Local energies of the spin-(½, 1, 1) Heisenberg trimerized chain with a field along z

Each cell n ∈ ℤ has spins aₙ, bₙ and cₙ of lengths ½, 1 and 1 (ħ = 1), and

H = Σₙ [aₙ·bₙ + bₙ·cₙ + 0.75 cₙ·aₙ₊₁ − 0.25 (aᶻₙ + bᶻₙ + cᶻₙ)].

Bound the ground-state energy per cell, e, by Barta's inequality with Jastrow functions.

Bounds are rounded outwards (lower ones down, upper ones and ⟨H⟩ up), but a fraction's decimal after ≈ is rounded to the nearest. Gaps come from the printed bounds.

Turning a₁, c₁, b₂, a₃, c₃, b₄, … by π about z leaves no positive off-diagonal element. The ground state is then nonnegative, so for any ψ > 0, e is an average of the local energy Hψ/ψ per cell over configurations, and at least its minimum. For spins of length s and z component m, put ψ = φ Π √binomial(2s, s + m). A step from m to m ± 1 then contributes s ∓ m in place of a square root. A pattern lists the sites in the order a₁, b₁, c₁, a₂, … and repeats. In patterns, +, 0 and − are m = 1, 0 and −1.

For φ = 1 the local energy is 1.25 on ↑++, −1.25 on ↑+0, −3.75 on ↑+−, −1.5 on ↑0+, −4.25 on ↑−+, −4 on ↓+− and −5.625 on ↑−+↓+−, and a search of all patterns finds nothing lower than −5.625.

For φ = Πₙ u^((bᶻₙ)²) v^((cᶻₙ)²), lowering aᶻₙ and raising bᶻₙ multiplies φ by u^(2bᶻₙ + 1); lowering bᶻₙ and raising cᶻₙ, by u^(−2bᶻₙ + 1) v^(2cᶻₙ + 1); lowering cᶻₙ and raising aᶻₙ₊₁, by v^(−2cᶻₙ + 1) (with the values before the move).

pattern | local energy | at u = 3/2, v = 3/2
↑++ | 1.25 | 1.2500
↑+0 | 0.125 − u⁻¹v − 0.375v | −1.4375
↑+− | −1 − 2u⁻¹v⁻¹ − 0.75v⁻¹ | −2.3889
↑0+ | −uv⁻¹ − 0.5u | −1.7500
↑00 | −0.125 − 0.375v − 0.5u − uv | −3.6875
↓00 | 0.125 − 0.375v − 0.5u − uv | −3.4375
↑−+↓+− | −1.875 − 2u⁻¹v⁻¹ − u⁻¹ − 0.75v⁻¹ | −3.9306
↑−+↓00 | −0.9375 − u⁻¹v⁻¹ − 0.5(u⁻¹ + uv) − 0.375v⁻¹ − 0.1875v − 0.25u | −3.7465

Each piece of the local energy depends on at most two consecutive spins, so a configuration is a path through overlapping words, and the lowest is a cycle. The table shows a few, including the lowest from a search of them all, the pattern ↑−+↓+−, so e ≥ −283/72 ≈ −3.9306.

For φ = Πₙ u^(2 aᶻₙbᶻₙ) v^(bᶻₙcᶻₙ) w^(2 cᶻₙaᶻₙ₊₁), lowering aᶻₙ and raising bᶻₙ multiplies φ by u^(−2bᶻₙ − 1) v^(cᶻₙ) w^(−2cᶻₙ₋₁); lowering bᶻₙ and raising cᶻₙ, by u^(−2aᶻₙ) v^(bᶻₙ − cᶻₙ − 1) w^(2aᶻₙ₊₁); lowering cᶻₙ and raising aᶻₙ₊₁, by u^(2bᶻₙ₊₁) v^(−bᶻₙ) w^(2cᶻₙ − 1).

pattern | local energy | at u = 3/4, v = 3/5, w = 4/5
↑++ | 1.25 | 1.2500
↑+0 | 0.125 − 0.375u⁻²vw⁻¹ − u⁻¹w | −1.4417
↑+− | −1 − 0.75u⁻²vw − 2u⁻¹vw | −2.9200
↑0+ | −0.5u⁻¹vw⁻² − uw⁻¹ | −1.5625
↑−+ | −1.25 − uvw⁻² − 2uvw⁻¹ | −3.0781
↑00↓00 | −0.5(u⁻¹v⁻¹w⁻¹ + u⁻¹ + uv⁻¹w) − 0.375w⁻¹ | −3.0243
↑−+↓+− | −1.875 − 2uvw − uvw² − 0.75u²vw | −3.0855
↑+−↓0+↓−+↑0− | −0.25 − 0.375u⁻²w − 0.25u⁻¹v⁻¹w⁻² − 0.5u⁻¹w − u⁻¹vw⁻¹ | −3.1847

With words of four spins, the search finds no cycle below the pattern ↑+−↓0+↓−+↑0−, so e ≥ −2293/720 ≈ −3.1847.

A matrix-product state of bond dimension 32 gives e ≤ −2.844. Each row below optimizes one factor for every product of z components of its type, but for the conserved total, whose factor affects only ⟨H⟩ and is tuned for that. Distances count places in the order above. The factors printed above were simplified, so a row of the same type can do better. A gap is the distance to −2.844 as a fraction of |e| ≈ 2.844.

products | factors | e ≥ | gap | some lowest patterns | ⟨H⟩ in ψ | time without ⟨H⟩
one site | 4 | −3.817 | 34% | ↑00, ↓00, ↑−+↓+− | −1.643 | 0.01 s
pairs, distance ≤ 1 | 7 | −3.061 | 7.6% | ↑00↓00, ↑−+↓+−, ↑+−↑−+↑0− | −2.574 | 0.06 s
pairs, distance ≤ 2 | 10 | −3.045 | 7.1% | ↑00, ↑00↓+−, ↑00↓00 | −2.554 | 0.06 s
pairs, distance ≤ 3 | 13 | −2.981 | 4.8% | ↑+0↓−0, ↑00↓00, ↑0−↓0+ | −2.682 | 0.1 s
pairs, distance ≤ 4 | 16 | −2.978 | 4.7% | ↑−+, ↑+0↓−0, ↑00↓00 | not computed | 1 s
degree ≤ 4, distance ≤ 1 | 12 | −3.051 | 7.3% | ↑00, ↑00↓00, ↑−+↓+− | −2.452 | 0.1 s

So local energies and that state give −2.978 ≤ e ≤ −2.844. The lower bound comes from the optimized factors of the row “pairs, distance ≤ 4”, by a separate certificate that is not printed. For comparison, locally translation-invariant density matrices on seven spins give e ≥ −2.887 (3 s), a gap of 0.043, which is 3.1 times narrower than the 0.134 of local energies. Altogether, with those density matrices, −2.887 ≤ e ≤ −2.844.